Testing six moments of three qubits

X, Y, Z are Pauli matrices. Does any state have these means?
  (a) ⟨X₁X₃⟩ = 0, ⟨Y₁Y₃⟩ = 0.7, ⟨Z₁X₃⟩ = −0.3, ⟨Y₁Y₂X₃⟩ = −0.7, ⟨Y₁Y₂Z₃⟩ = −0.3, ⟨Z₁Y₂Y₃⟩ = 0
  (b) ⟨X₁X₃⟩ = 0.9, ⟨Y₁Y₃⟩ = 0.9, ⟨Z₁X₃⟩ = −0.3, ⟨Y₁Y₂X₃⟩ = −0.1, ⟨Y₁Y₂Z₃⟩ = −0.3, ⟨Z₁Y₂Y₃⟩ = −0.3
  (c) ⟨X₁X₃⟩ = 0.4, ⟨Y₁Y₃⟩ = 0.4, ⟨Z₁X₃⟩ = −0.8, ⟨Y₁Y₂X₃⟩ = −0.4, ⟨Y₁Y₂Z₃⟩ = −0.4, ⟨Z₁Y₂Y₃⟩ = −0.2
  (d) ⟨X₁X₃⟩ = 0.4, ⟨Y₁Y₃⟩ = −0.4, ⟨Z₁X₃⟩ = −0.3, ⟨Y₁Y₂X₃⟩ = −0.1, ⟨Y₁Y₂Z₃⟩ = 0.1, ⟨Z₁Y₂Y₃⟩ = 0.5

(a) For A = x₁·iX₁Y₂ + x₂·iZ₁Y₂ + x₃·X₁X₃ + x₄·iY₂X₃ + x₅·Z₁Z₃ with real x, every state has ⟨A†A⟩ = xᵀMx ≥ 0. Here Mᵢⱼ is the real part of ⟨Oᵢ†Oⱼ⟩, for the operators O in A:
  M₁₁ = 1; M₁₂ = 0; M₁₃ = 0; M₁₄ = ⟨X₁X₃⟩; M₁₅ = −⟨Y₁Y₂Z₃⟩
  M₂₂ = 1; M₂₃ = ⟨Y₁Y₂X₃⟩; M₂₄ = ⟨Z₁X₃⟩; M₂₅ = 0
  M₃₃ = 1; M₃₄ = 0; M₃₅ = −⟨Y₁Y₃⟩
  M₄₄ = 1; M₄₅ = −⟨Z₁Y₂Y₃⟩
  M₅₅ = 1
With the given numbers, M = [[1, 0, 0, 0, 0.3], [0, 1, −0.7, −0.3, 0], [0, −0.7, 1, 0, −0.7], [0, −0.3, 0, 1, 0], [0.3, 0, −0.7, 0, 1]]. No principal 2 × 2 minor is negative. Completing squares,
  10xᵀMx = (1/10)(10x₁ + 3x₅)² + (1/10)(−3x₂ + 10x₄)² + (7/130)(13x₂ − 10x₃)² + (7/130)(−10x₃ + 13x₅)² − (10/13)x₃².

The squared forms are independent, so a negative coefficient makes xᵀMx negative for some x, and no state has these means. For example, A = iX₁Y₂ − 2iZ₁Y₂ − 3X₁X₃ − iY₂X₃ − 2Z₁Z₃ demands 19 − 2⟨X₁X₃⟩ + 4⟨Y₁Y₂Z₃⟩ + 12⟨Y₁Y₂X₃⟩ + 4⟨Z₁X₃⟩ − 12⟨Y₁Y₃⟩ − 4⟨Z₁Y₂Y₃⟩ ≥ 0, but 19 + 4·(−0.3) + 12·(−0.7) + 4·(−0.3) − 12·0.7 = −0.2.

(b) With the given numbers, M = [[1, 0, 0, 0.9, 0.3], [0, 1, −0.1, −0.3, 0], [0, −0.1, 1, 0, −0.9], [0.9, −0.3, 0, 1, 0.3], [0.3, 0, −0.9, 0.3, 1]]. Completing squares,
  10xᵀMx = (1/10)(10x₁ + 9x₄ + 3x₅)² + (1/10)(10x₂ − x₃ − 3x₄)² + (1/100)(−3x₃ + 10x₄ + 3x₅)² + (9/10900)(109x₃ − 99x₅)² + (100/109)x₅².

No square has a negative coefficient, which proves nothing by itself. But the means are those of |↑↓↑⟩ − 3|↑↓↓⟩ − |↓↑↓⟩ − 3|↓↓↑⟩ (with Z = 1 on ↑), of squared norm 20.

(c) With the given numbers, M = [[1, 0, 0, 0.4, 0.4], [0, 1, −0.4, −0.8, 0], [0, −0.4, 1, 0, −0.4], [0.4, −0.8, 0, 1, 0.2], [0.4, 0, −0.4, 0.2, 1]]. Completing squares,
  5xᵀMx = (1/5)(5x₁ + 2x₄ + 2x₅)² + (1/5)(5x₂ − 2x₃ − 4x₄)² + (1/25)(−8x₃ + 5x₄ + x₅)² + (1/1025)(41x₃ − 42x₅)² + (100/41)x₅².

The means pass, and are those of 2|↑↓↑⟩ − 2|↑↓↓⟩ − |↓↑↓⟩ − |↓↓↑⟩, of squared norm 10.

(d) With the given numbers, M = [[1, 0, 0, 0.4, −0.1], [0, 1, −0.1, −0.3, 0], [0, −0.1, 1, 0, 0.4], [0.4, −0.3, 0, 1, −0.5], [−0.1, 0, 0.4, −0.5, 1]]. Completing squares,
  10xᵀMx = (1/10)(10x₁ + 4x₄ − x₅)² + (1/10)(10x₂ − x₃ − 3x₄)² + (1/750)(−3x₃ + 75x₄ − 46x₅)² + (3/51500)(412x₃ + 159x₅)² + (6929/1236)x₅².

The means pass, and are those of |↑↑↑⟩ + |↓↑↑⟩ + 4|↓↑↓⟩ − |↓↓↑⟩ + |↓↓↓⟩, of squared norm 20.